Blume–Emery–Griffiths model on the bcc lattice, with J₁, J₂, K₁, h and D

The infinite bcc lattice consists of the integer points (x, y, z) with all three coordinates even or all odd, with metric R² = x² + y² + z². Each site has a spin S = 0 or ±1, and H = Σ J SᵢSⱼ + Σ K Sᵢ²Sⱼ² + Σ D Sᵢ² − Σ h Sᵢ, counting each pair once, with couplings labelled by symmetry class.

class | R² | example | pairs per site
1 | 3 | (0,0,0) to (1,1,1) | 4
2 | 4 | (0,0,0) to (2,0,0) | 3

Bound the ground-state energy per site, E₀, for (J₁, J₂, K₁, h, D) = (−5, 4, 4, 38, 23), (3, 1, 1, 10, 3), (3, 3, 1, 20, 10), (−5, 2, 4, 3, 5), (5, 4, −2, 13, 8), (4, 1, −3, 36, 1) and (5, 1, 1, 53, 1).

With spatial averages M = ⟨S⟩, Q = ⟨S²⟩, C = ⟨SᵢSⱼ⟩ and X = ⟨Sᵢ²Sⱼ²⟩, the energy per site is E = 4J₁C₁ + 3J₂C₂ + 4K₁X₁ − hM + DQ. An inequality that holds in every state of a small cluster can be averaged over all the cluster's symmetry images. That makes it a linear constraint on these moments in any configuration, periodic or not. Below, a, b, c, … are the values on a cluster's sites, in order, and brackets give the classes of their pairs. Each step adds a constraint that the last optimum violates, and minimizes E again. The steps were picked from a wider search, with the final certificate known.

For (−5, 4, 4, 38, 23), E = −38M + 23Q − 20C₁ + 12C₂ + 16X₁. Term by term, E ≥ −70 at the moments (M, Q, C₁, C₂, X₁) = (1, 0, 1, −1, 0).
On the site a (0,0,0), the integer N = a has ⟨N⟩ = M and ⟨N²⟩ = Q, so N(N−1) ≥ 0 gives L₁ = −M + Q ≥ 0. It was −1 at the last optimum; now linear programming gives E ≥ −47 at (1, 1, 1, −1, 0).
On (0,0,0), (2,0,0) [in class 2], (a+b−1)(a+b−2) ≥ 0 gives L₂ = 1 − 3M + Q + C₂ ≥ 0. It was −2; now E ≥ −32 at (0, 0, 1, −1, 0).
On (0,0,0), (1,1,1) [in class 1], (b−a)(b−a−1) ≥ 0 gives L₃ = Q − C₁ ≥ 0. It was −1; now E ≥ −23 at (1, 1, 1, 1, 0).
On the sites of L₃, −ab + a²b² ≥ 0 in all 3² states, so L₄ = −C₁ + X₁ ≥ 0. It was −1; now E ≥ −12 at (0, 0, 0, −1, 0).
On the sites of L₂, (a+b)(a+b−1) ≥ 0 gives L₅ = −M + Q + C₂ ≥ 0. It was −1; now E ≥ −19/2 at (1/2, 1/2, 1/2, 0, 1/2).
On the triangle a (0,0,0), b (2,0,0), c (1,1,1) [ac, bc in class 1; ab in 2], (a+b−c)(a+b−c−1) ≥ 0 gives L₆ = −M + 3Q − 4C₁ + 2C₂ ≥ 0. It was −1; now E ≥ −17/2 at (1/2, 1/2, 1/4, 0, 1/4).
The certificate is E + 17/2 = 10L₁ + (17/2)L₂ + 16L₄ + (3/2)L₅ + L₆, in which no term is negative. From above, a search of periodic cells suggests S = +1 where x + y + z ≡ 0, 1 mod 4; otherwise S = 0 (4-site cell). Per cell SᵢSⱼ sums to 4 over 16 and 0 over 12 pairs, which matches the optimum, so E₀ = −17/2.
Relative to the ordering energy (a uniformly random configuration’s energy minus this one’s), 202/9 + 17/2 = 557/18, the gap went 199%, 124%, 76%, 47%, 11%, 3.2%, 0, and dropping one constraint reopens it to 16% (L₁), 27% (L₂), 47% (L₄), 1.6% (L₅) or 3.2% (L₆). For general couplings the multipliers are J₁ − 3J₂ + K₁ + D on L₁, (h − 2J₁ − 2K₁ − D)/2 on L₂, 4K₁ on L₄, (6J₁ + 6J₂ + 6K₁ − h + D)/2 on L₅ and −J₁ − K₁ on L₆. Varying h alone, the proof holds for 21 ≤ h ≤ 41. Below 21 the structure is beaten by S = 0 everywhere, with moments (0, 0, 0, 0, 0). Above 41 it is beaten by S = +1 everywhere, with moments (1, 1, 1, 1, 1).

For (3, 1, 1, 10, 3), E = −10M + 3Q + 12C₁ + 3C₂ + 4X₁. With L₁ to L₆, E ≥ −16 at (1, 1, −1, 1, 0).
On the sites of L₃, (a+b)(a+b−1) ≥ 0 gives L₇ = −M + Q + C₁ ≥ 0. It was −1; now E ≥ −12 at (0, 1, −1, −1, 0).
On the sites of L₃, −a² − b² + a²b² ≥ −1 in all 3² states, so L₈ = 1 − 2Q + X₁ ≥ 0. It was −1; now E ≥ −17/2 at (−1/2, 1/2, −1, −1, 0).
On the sites of L₃, ab + a²b² ≥ 0 in all 3² states, so L₉ = C₁ + X₁ ≥ 0. It was −1; now E ≥ −8 at (0, 1, −1, −1, 1).
On the sites of L₆, (2a+2b+3c−1)(2a+2b+3c−2) ≥ 0 gives L₁₀ = 2 − 21M + 17Q + 24C₁ + 8C₂ ≥ 0. It was −13; now E ≥ −7/2 at (1/2, 1/2, 0, 0, 0).
On the sites of L₆, (a+b+2c−1)(a+b+2c−2) ≥ 0 gives L₁₁ = 1 − 6M + 3Q + 4C₁ + C₂ ≥ 0. It was −1/2; now E ≥ −10/3 at (5/18, 13/18, −4/9, 5/18, 4/9).
On the sites of L₆, −2a − 2b − 3c + c² + 2ab + 3ac + 3bc + a²c² + b²c² ≥ −2 in all 3³ states, so L₁₂ = 2 − 7M + Q + 6C₁ + 2C₂ + 2X₁ ≥ 0. It was −4/9; now E ≥ −16/5 at (1/10, 9/10, −4/5, 1/2, 4/5).
On the tetrahedron a (0,0,0), b (2,0,0), c (1,−1,1), d (1,1,1) [ac, ad, bc, bd in 1; ab, cd in 2], N = a+b+c+d has ⟨N⟩ = 4M and ⟨N²⟩ = 4Q + 8C₁ + 4C₂, so N(N−1) ≥ 0 gives L₁₃ = −M + Q + 2C₁ + C₂ ≥ 0. It was −3/10; now E ≥ −11/4 at (1/4, 3/4, −1/2, 1/2, 1/2).
The certificate is E + 11/4 = (13/4)L₇ + (5/4)L₈ + (5/4)L₉ + (3/4)L₁₂ + (3/2)L₁₃. Take S = −1 where x + y + z ≡ 0 mod 4; S = 0 for 2; otherwise S = +1 (4-site cell). Per cell SᵢSⱼ sums to −8 over 16 and 6 over 12 pairs, which matches the optimum, so E₀ = −11/4.
Relative to the ordering energy, 34/9 + 11/4 = 235/36, the gap went 203%, 142%, 88%, 80%, 11%, 8.9%, 6.9%, 0, and dropping one constraint reopens it to 7.2% (L₇), 3.8% (L₈), 6.4% (L₉), 3.8% (L₁₂) or 6.9% (L₁₃). As C₁ = −1/2 + (5/2)L₇ + (3/2)L₈ − (1/2)L₉ − (1/2)L₁₂ + L₁₃, any configuration within ε of E₀ has −1/2 − (2/3)ε ≤ C₁ ≤ −1/2 + (6/5)ε.

For (3, 3, 1, 20, 10), E = −20M + 10Q + 12C₁ + 9C₂ + 4X₁. With L₁ to L₁₃, E ≥ −10/3 at (1/3, 1/3, 0, 0, 0).
On the sites of L₁₃, N = a+b+c+d has ⟨N⟩ = 4M and ⟨N²⟩ = 4Q + 8C₁ + 4C₂, so (N−1)(N−2) ≥ 0 gives L₁₄ = 1 − 6M + 2Q + 4C₁ + 2C₂ ≥ 0. It was −1/3; now E ≥ −5/2 at (1/4, 1/4, 0, 0, 0).
The certificate is E + 5/2 = L₁ + 3L₅ + L₁₃ + (5/2)L₁₄ + 4X₁. Take S = +1 where x + y + z ≡ 0 mod 4; otherwise S = 0 (4-site cell). Per cell SᵢSⱼ sums to 0 over 16 and 0 over 12 pairs, which matches the optimum, so E₀ = −5/2.
Relative to the ordering energy, 76/9 + 5/2 = 197/18, the gap went 7.6%, 0, and dropping one constraint reopens it to 1.1% (L₅) or 7.6% (L₁₄). Dropping just L₁ or L₁₃ costs nothing. The simpler choice of S = +1 where x ≡ 0 mod 2; otherwise S = 0 (2-site cell) has moments (1/2, 1/2, 0, 1/2, 0), so the certificate's nonzero terms are L₅ = 1/2 and L₁₃ = 1/2, and it lies 3·(1/2) + 1/2 = 2 above the lower bound.

For (−5, 2, 4, 3, 5), E = −3M + 5Q − 20C₁ + 6C₂ + 16X₁. With L₁ to L₁₄, E ≥ −2 at (−1/2, 1/2, 0, −1, 0).
On the sites of L₂, (a+b)(a+b+1) ≥ 0 gives L₁₅ = M + Q + C₂ ≥ 0. It was −1; now E ≥ −8/7 at (0, 4/7, 1/7, −4/7, 1/7).
On the sites of L₆, (2a+2b−c)(2a+2b−c−1) ≥ 0 gives L₁₆ = −3M + 9Q − 8C₁ + 8C₂ ≥ 0. It was −4/7; now E ≥ −4/5 at (1/5, 3/5, 1/5, −2/5, 1/5).
On the sites of L₁₃, N = c+d−a−b has ⟨N⟩ = 0 and ⟨N²⟩ = 4Q − 8C₁ + 4C₂, so N(N−1) ≥ 0 gives L₁₇ = Q − 2C₁ + C₂ ≥ 0. It was −1/5; now E ≥ −1/2 at (0, 1/2, 0, −1/2, 0).
The certificate is E + 1/2 = 14L₄ + 3L₅ + (1/2)L₈ + 3L₁₇ + (3/2)X₁. Take S = −1 where x + y + z ≡ 0 mod 4; S = +1 for 2; otherwise S = 0 (4-site cell). Per cell SᵢSⱼ sums to 0 over 16 and −6 over 12 pairs, which matches the optimum, so E₀ = −1/2.
Relative to the ordering energy, 94/9 + 1/2 = 197/18, the gap went 14%, 5.9%, 2.7%, 0, and dropping one constraint reopens it to 50% (L₄), 2.6% (L₅), 4.6% (L₈) or 2.7% (L₁₇). For general couplings the multipliers are 2h − 4J₁ − 6J₂ on L₄, h on L₅, (3J₂ − D)/2 on L₈, 3J₂ − h on L₁₇ and (8J₁ + 9J₂ + 8K₁ − 4h + D)/2 on X₁. Varying h alone, the proof holds for 0 ≤ h ≤ 15/4.

For (5, 4, −2, 13, 8), E = −13M + 8Q + 20C₁ + 12C₂ − 8X₁. With L₁ to L₁₇, E ≥ −49/4 at (1/4, 1, 0, −3/4, 1).
On the sites of L₂, −a − b + ab ≥ −1 in all 3² states, so L₁₈ = 1 − 2M + C₂ ≥ 0. It was −1/4; now E ≥ −12 at (0, 1, 0, −1, 1).
The certificate is E + 12 = 10L₁₃ + (3/2)L₁₈ + 2(1 − Q) + (1/2)(1 + C₂) + 8(1 − X₁). Take S = −1 where x + y + z ≡ 0, 1 mod 4; otherwise S = +1 (4-site cell). Per cell SᵢSⱼ sums to 0 over 16 and −12 over 12 pairs, which matches the optimum, so E₀ = −12.
Relative to the ordering energy, 16/9 + 12 = 124/9, the gap went 1.8%, 0, and dropping one constraint reopens it to 65% (L₁₃) or 1.8% (L₁₈). For general couplings the multipliers are 2J₁ on L₁₃, (h − 2J₁)/2 on L₁₈, 2J₁ − D on (1 − Q), (6J₂ − 2J₁ − h)/2 on (1 + C₂) and −4K₁ on (1 − X₁). Varying J₂ alone, the proof holds for J₂ ≥ 23/6.

For (4, 1, −3, 36, 1), E = −36M + Q + 16C₁ + 3C₂ − 12X₁. With L₁ to L₁₈, E ≥ −40 at (1, 1, 1/4, 1, 1).
On the sites of L₃, (a+b−1)(a+b−2) ≥ 0 gives L₁₉ = 1 − 3M + Q + C₁ ≥ 0. It was −3/4; now E ≥ −34 at (1/2, 1, −1/2, 1, 1).
On the sites of L₃, −a − b + a² + b² + ab − a²b² ≥ 0 in all 3² states, so L₂₀ = −2M + 2Q + C₁ − X₁ ≥ 0. It was −1/2; now E ≥ −29 at (1/2, 1, 0, 0, 1).
The certificate is E + 29 = (8/3)L₈ + (1/3)L₁₄ + (7/3)L₁₈ + (44/3)L₂₀ + (71/3)(1 − Q). Take S = −1 where x + y + z ≡ 0 mod 4; otherwise S = +1 (4-site cell). Per cell SᵢSⱼ sums to 0 over 16 and 0 over 12 pairs, which matches the optimum, so E₀ = −29.
Relative to the ordering energy, −14/3 + 29 = 73/3, the gap went 45%, 21%, 0, and dropping one constraint reopens it to 3.3% (L₈), 0.82% (L₁₄), 3.6% (L₁₈) or 21% (L₂₀). As C₂ = −(4/3)L₈ + (1/3)L₁₄ + (1/3)L₁₈ − (4/3)L₂₀ + (2/3)(1 − Q), any configuration within ε of E₀ has −(1/2)ε ≤ C₂ ≤ ε.

For (5, 1, 1, 53, 1), E = −53M + Q + 20C₁ + 3C₂ + 4X₁. With L₁ to L₂₀, E ≥ −103/4 at (5/8, 5/8, 1/4, 1/4, 1/4).
On the sites of L₆, (a+b+c−1)(a+b+c−2) ≥ 0 gives L₂₁ = 2 − 9M + 3Q + 4C₁ + 2C₂ ≥ 0. It was −1/4; now E ≥ −77/3 at (2/3, 2/3, 1/3, 1/3, 1/3).
On the sites of L₁₃, N = a+b+c+d has ⟨N⟩ = 4M and ⟨N²⟩ = 4Q + 8C₁ + 4C₂, so (N−2)(N−3) ≥ 0 gives L₂₂ = 3 − 10M + 2Q + 4C₁ + 2C₂ ≥ 0. It was −1/3; now E ≥ −51/2 at (3/4, 3/4, 1/2, 1/2, 1/2).
The certificate is E + 51/2 = 14L₈ + 2L₁₈ + 8L₁₉ + 10L₂₀ + (1/2)L₂₂. Take S = 0 where x + y + z ≡ 0 mod 4; otherwise S = +1 (4-site cell). Per cell SᵢSⱼ sums to 8 over 16 and 6 over 12 pairs, which matches the optimum, so E₀ = −51/2.
Relative to the ordering energy, 22/9 + 51/2 = 503/18, the gap went 0.89%, 0.60%, 0, and dropping one constraint reopens it to 23% (L₈), 11% (L₂₀) or 0.60% (L₂₂). Dropping just L₁₈ or L₁₉ costs nothing. The simpler choice of S = +1 everywhere has moments (1, 1, 1, 1, 1), so the certificate's nonzero term is L₂₂ = 1, and it lies (1/2)·1 = 1/2 above the lower bound.

The searches whose results were kept took 0.5 s.